A triangle in the magnetic field B = 1.5

The vertices are (0, 0), (6, 0) and (3, 4). Bound the lowest eigenvalue λ₁ of the continuum (−i∇ − A)², with curl A = B and hard walls.

Bounds, including that on |A|, are rounded outwards (lower ones down, upper ones up). Percentages come from the printed bounds.

The flux is 1.5×12/2π = 2.86 quanta. Take A = B(−0.6y + 0.9, 0.4x − 1.2).

corner | A/B | squared
(0, 0) | (0.9, −1.2) | 2.25
(6, 0) | (0.9, 1.2) | 2.25
(3, 4) | (−1.5, 0) | 2.25

So |A| ≤ 1.5B, and by the triangle inequality no √λₙ moves faster than 1.5 per unit of B. If the bound so carried for level n exceeds Ritz value n − 1, Lehmann–Goerisch restores tight lower bounds below n. Each step thus spends at least one level. At B = 0, where Lehmann–Goerisch starts the chain from Liu's bound on a higher level, 1.9337 ≤ λ₁ ≤ 1.9338. Each row carries one bound to the next field, checks it against the Ritz value below it, and encloses λ₁ there.

at the old B | new B | carried bound | Ritz | λ₁
λ₂₄ ≥ 31.13 | 0.09 | (√31.13 − 0.135)² ≥ 29.64 | λ₂₃ ≤ 29.43 | 1.935 to 1.936
λ₂₂ ≥ 29.14 | 0.13 | (√29.14 − 0.06)² ≥ 28.49 | λ₂₁ ≤ 28.31 | 1.936 to 1.937
λ₂₀ ≥ 27.86 | 0.22 | (√27.86 − 0.135)² ≥ 26.45 | λ₁₉ ≤ 26.33 | 1.941 to 1.942
λ₁₉ ≥ 26.22 | 0.33 | (√26.22 − 0.165)² ≥ 24.55 | λ₁₈ ≤ 24.43 | 1.951 to 1.952
λ₁₈ ≥ 24.33 | 0.42 | (√24.33 − 0.135)² ≥ 23.01 | λ₁₇ ≤ 22.89 | 1.962 to 1.963
λ₁₇ ≥ 22.84 | 0.48 | (√22.84 − 0.09)² ≥ 21.98 | λ₁₆ ≤ 21.79 | 1.971 to 1.972
λ₁₆ ≥ 21.76 | 0.5 | (√21.76 − 0.03)² ≥ 21.48 | λ₁₅ ≤ 21.31 | 1.974 to 1.975
λ₁₅ ≥ 21.28 | 0.59 | (√21.28 − 0.135)² ≥ 20.05 | λ₁₄ ≤ 19.87 | 1.990 to 1.991
λ₁₄ ≥ 19.85 | 0.7 | (√19.85 − 0.165)² ≥ 18.40 | λ₁₃ ≤ 18.28 | 2.013 to 2.014
λ₁₃ ≥ 18.26 | 0.78 | (√18.26 − 0.12)² ≥ 17.24 | λ₁₂ ≤ 17.11 | 2.032 to 2.033
λ₁₂ ≥ 17.09 | 0.83 | (√17.09 − 0.075)² ≥ 16.47 | λ₁₁ ≤ 16.33 | 2.044 to 2.045
λ₁₁ ≥ 16.31 | 0.95 | (√16.31 − 0.18)² ≥ 14.88 | λ₁₀ ≤ 14.79 | 2.078 to 2.079
λ₁₀ ≥ 14.77 | 1.1 | (√14.77 − 0.225)² ≥ 13.09 | λ₉ ≤ 12.99 | 2.127 to 2.128
λ₉ ≥ 12.98 | 1.2 | (√12.98 − 0.15)² ≥ 11.92 | λ₈ ≤ 11.87 | 2.163 to 2.164
λ₈ ≥ 11.86 | 1.22 | (√11.86 − 0.03)² ≥ 11.65 | λ₇ ≤ 11.53 | 2.171 to 2.172
λ₇ ≥ 11.52 | 1.43 | (√11.52 − 0.315)² ≥ 9.480 | λ₆ ≤ 9.372 | 2.258 to 2.259
λ₆ ≥ 9.370 | 1.5 | (√9.370 − 0.105)² ≥ 8.738 | λ₅ ≤ 7.835 | 2.28980 to 2.28981

After 17 steps with 841 quintic functions (3.7 s), 2.28980 ≤ λ₁ ≤ 2.28981, a width of 0.0028% of the magnetic shift, which is about 2.28981 − 1.9337 = 0.35611. Also 3.763 ≤ λ₂ ≤ 3.764 and 5.276 ≤ λ₃ ≤ 5.277. The Landau bound λ₁ ≥ B reaches 66% of λ₁, and the diamagnetic bound, which is the field-free 1.9337, reaches 84%. Uncertified, the field-free state has the position covariance C ≈ [0.413, 0; 0, 0.316], so its shift B² det C/tr C ≈ 0.403 in the best linear gauge is 1.13 times the true one.